Temple's bound by hand for the lowest Pᵉ level of charges −3, −1, +9 with masses 8, 1, 20

Particles 1, 2 and 3 have charges −3, −1, +9 and masses 8, 1, 20, and move in continuous space. With ħ = 1,
H = p₁²/16 + p₂²/2 + p₃²/40 − 27/r₁ − 9/r₂ + 3/r₁₂,
where r₁ and r₂ are measured from particle 3 and p₃ = −p₁ − p₂.
The Pᵉ sector has L = 1 and even parity. It has no s orbitals, so its continuum starts at E∞ = −520.71428571…, the 2p energy of the pair (1, 3), whose reduced mass is 40/7. Enclose its lowest level E₁ with a single exponential, relative to the binding energy B = E∞ − E₁.

Bounds are rounded outwards (lower ones down, upper ones up). Gaps and the final percentages come from the printed numbers.

Removing the recoil. Particle 3's kinetic energy and a share of particle 1's attraction form a hydrogenic problem, with no s wave in this sector, so p₃²/40 − 7.71/r₁ ≥ −20 × 7.71²/8. That leaves an atom with a fixed centre:
H ≥ H′ = p₁²/16 + p₂²/2 − 19.29/r₁ − 9/r₂ + 3/r₁₂ − 148.61025

The next level. Removing the positive term 3/r₁₂ lowers the first levels to −530.8393… (2p2p), −525.2143… (2p3p), −523.2456 (2p4p) and −522.3343… (2p5p). On 2p2p, 2p3p and 2p4p, r₁₂ has the matrix D ≈ [0.55669, −0.19633, −0.082102; −0.19633, 1.3894, −0.41776; −0.082102, −0.41776, 2.5558], and by Cauchy–Schwarz 1/r₁₂ is at least the operator that is D⁻¹ on them and 0 elsewhere (Bazley's projection). Adding 3D⁻¹ to their energies gives [−525.0784, 0.9146, 0.3346; 0.9146, −522.7983, 0.4243; 0.3346, 0.4243, −521.9917], with eigenvalues −525.409, −522.797 and −521.663. 2p5p and the higher states stay put, so, rounding down, E₂ ≥ −522.8. With no level in between, (H − E₁)(H + 522.8) ≥ 0, which is Temple's E₁ ≥ ⟨H⟩ − σ²/(−522.8 − ⟨H⟩) for a state with ⟨H⟩ < −522.8 and variance σ².

An uncorrelated function. Take φ = A exp(−77.1r₁ − 1.4r₂), with wⱼ = xⱼ + iyⱼ, A = w₁z₂ − z₁w₂ and θᵢ the angle at particle i:
Hφ/φ ≈ −521.16488 − 0.015/r₁ − 6.06/r₂ + 3/r₁₂ − 5.397 cos θ₃.
Here ⟨1/r₁⟩ = 38.55, ⟨1/r₂⟩ = 0.7, ⟨1/r₁₂⟩ ≈ 0.69977 and ⟨cos θ₃⟩ = 0, so ⟨H⟩ ≈ −521.16488 − 0.57825 − 4.24200 + 2.09931 = −523.88582, which rounds up to −523.8858. Also ⟨1/r₁₂²⟩ ≈ 0.65269, ⟨1/r₁²⟩ = 1981.47, ⟨1/(r₁r₁₂)⟩ ≈ 26.979, ⟨1/r₂²⟩ = 49/75, ⟨1/(r₂r₁₂)⟩ ≈ 0.65272, ⟨cos² θ₃⟩ = 0.2 and ⟨cos θ₃/r₁₂⟩ ≈ 0.0042252. The covariances of 1/r₁, 1/r₂, 1/r₁₂ and cos θ₃ are
[495, 0, 0.00287, 0; 0, 0.163, 0.163, 0; 0.00287, 0.163, 0.163, 0.00423; 0, 0, 0.00423, 0.200].
Weighted by the coefficients in Hφ/φ, the diagonal gives 0.11 + 5.99 + 1.47 + 5.83 and the cross terms −6.06, so σ² ≈ 7.34. Subtracting 7.34/1.0858 gives −530.65 ≤ E₁ ≤ −523.8858.

A correlated function. Take φ = A exp(−77.1r₁ − 2r₂ − 0.75r₁₂):
Hφ/φ ≈ −522.55228 − 0.015/r₁ − 4.8/r₂ + 4.6875/r₁₂ − 7.228125 cos θ₁ − 1.5 cos θ₂ − 7.71 cos θ₃.
Here ⟨1/r₁⟩ ≈ 38.5597, ⟨1/r₂⟩ ≈ 1.37453, ⟨1/r₁₂⟩ ≈ 1.37374, ⟨cos θ₁⟩ ≈ 0.0259076, ⟨cos θ₂⟩ ≈ 0.998737 and ⟨cos θ₃⟩ ≈ 0.00971534, so ⟨H⟩ ≈ −522.55228 − 0.57840 − 6.59774 + 6.43941 − 0.18726 − 1.49811 − 0.07491 = −525.04929, which rounds up to −525.0492. The covariances of 1/r₁, 1/r₂, 1/r₁₂, cos θ₁, cos θ₂ and cos θ₃ are
[495.52, 0.0060692, 0.016184, −0.19954, 0.016184, −0.074827; 0.0060692, 0.62894, 0.62391, 0.016184, −0.0016599, −1.6147e-5; 0.016184, 0.62391, 0.62684, −4.2920e-5, −0.0016546, 0.016184; −0.19954, 0.016184, −4.2920e-5, 0.19995, −4.2920e-5, −0.19954; 0.016184, −0.0016599, −0.0016546, −4.2920e-5, 1.3220e-5, −4.3058e-5; −0.074827, −1.6147e-5, 0.016184, −0.19954, −4.3058e-5, 0.20003].
Weighted by the coefficients in Hφ/φ, the diagonal gives 0.111 + 14.491 + 13.773 + 10.447 + 0.00003 + 11.891 and the cross terms −50.425, so σ² ≈ 0.288. Subtracting 0.288/2.2492 gives −525.1773 ≤ E₁ ≤ −525.0492.

For scale, a separate calculation with 111 Hylleraas terms gives −525.0611657 ≤ E₁ ≤ −525.0611601, whose upper end gives B ≈ 4.35. These are several choices of exp(−αr₁ − βr₂ + γr₁₂), some tuned on a coarse grid:
choice | α, β, γ | E₁ ≤ | σ² | E₁ ≥ | gap/B
hydrogenic | 540/7, 30/7, 0 | −523.9481 | 64.3 | −580.0 | 13
tuned for ⟨H⟩ at γ = 0 | 77.1, 2.8, 0 | −525.0036 | 22.4 | −535.2 | 2.3
tuned for Temple at γ = 0 | 77.1, 1.4, 0 | −523.8858 | 7.34 | −530.65 | 1.6
tuned for ⟨H⟩ | 77.1, 2.2, −0.7 | −525.0600 | 0.5962 | −525.3239 | 0.061
tuned for Temple | 77.1, 2, −0.75 | −525.0492 | 0.288 | −525.1773 | 0.029
exact cusps | 540/7, 30/7, 4/3 | −524.6526 | 172.18 | −617.6 | 21

One more term, ψ = (1 + t f) A exp(−77.1r₁ − 2r₂ − 0.75r₁₂), with t chosen for the lower bound:
f | t | E₁ ≤ | σ² | E₁ ≥ | gap/B
r₁₂² | −0.012 | −525.05237 | 0.270 | −525.1723 | 0.028
r₁r₂ cos θ₃ | 0.017 | −525.0493 | 0.2774 | −525.1727 | 0.028
(r₁ − r₂)² | 0.017 | −525.04427 | 0.2315 | −525.1475 | 0.024
r₁r₂ | −0.031 | −525.04949 | 0.2302 | −525.1519 | 0.024
r₁ | −0.031 | −525.0493 | 0.229 | −525.1512 | 0.023
r₂² | 0.029 | −525.0397 | 0.298 | −525.1728 | 0.031
The table leaves out f = r₁₂, r₂ and (r₁₂ − r₂), each of which removes under 3% of the lower bound's error. For f = (r₁ − r₂)², in Lehmann's form, E₁ ≥ −522.8 + ‖(H + 522.8)ψ‖²/⟨ψ|H + 522.8|ψ⟩ ≈ −522.8 − (5.3470 + 1.3764t + 234.61t²)/(2.2493 + 3.9441t + 1.1506t²), which at t = 0.017 is at least −525.1475.

Measured from −525.0611601, that function's upper bound is 0.39% of B higher and its lower bound 2.0% lower, against 130% without repulsion. Bazley's small matrix itself gives E₁ ≥ −525.41, which is 8.0% lower.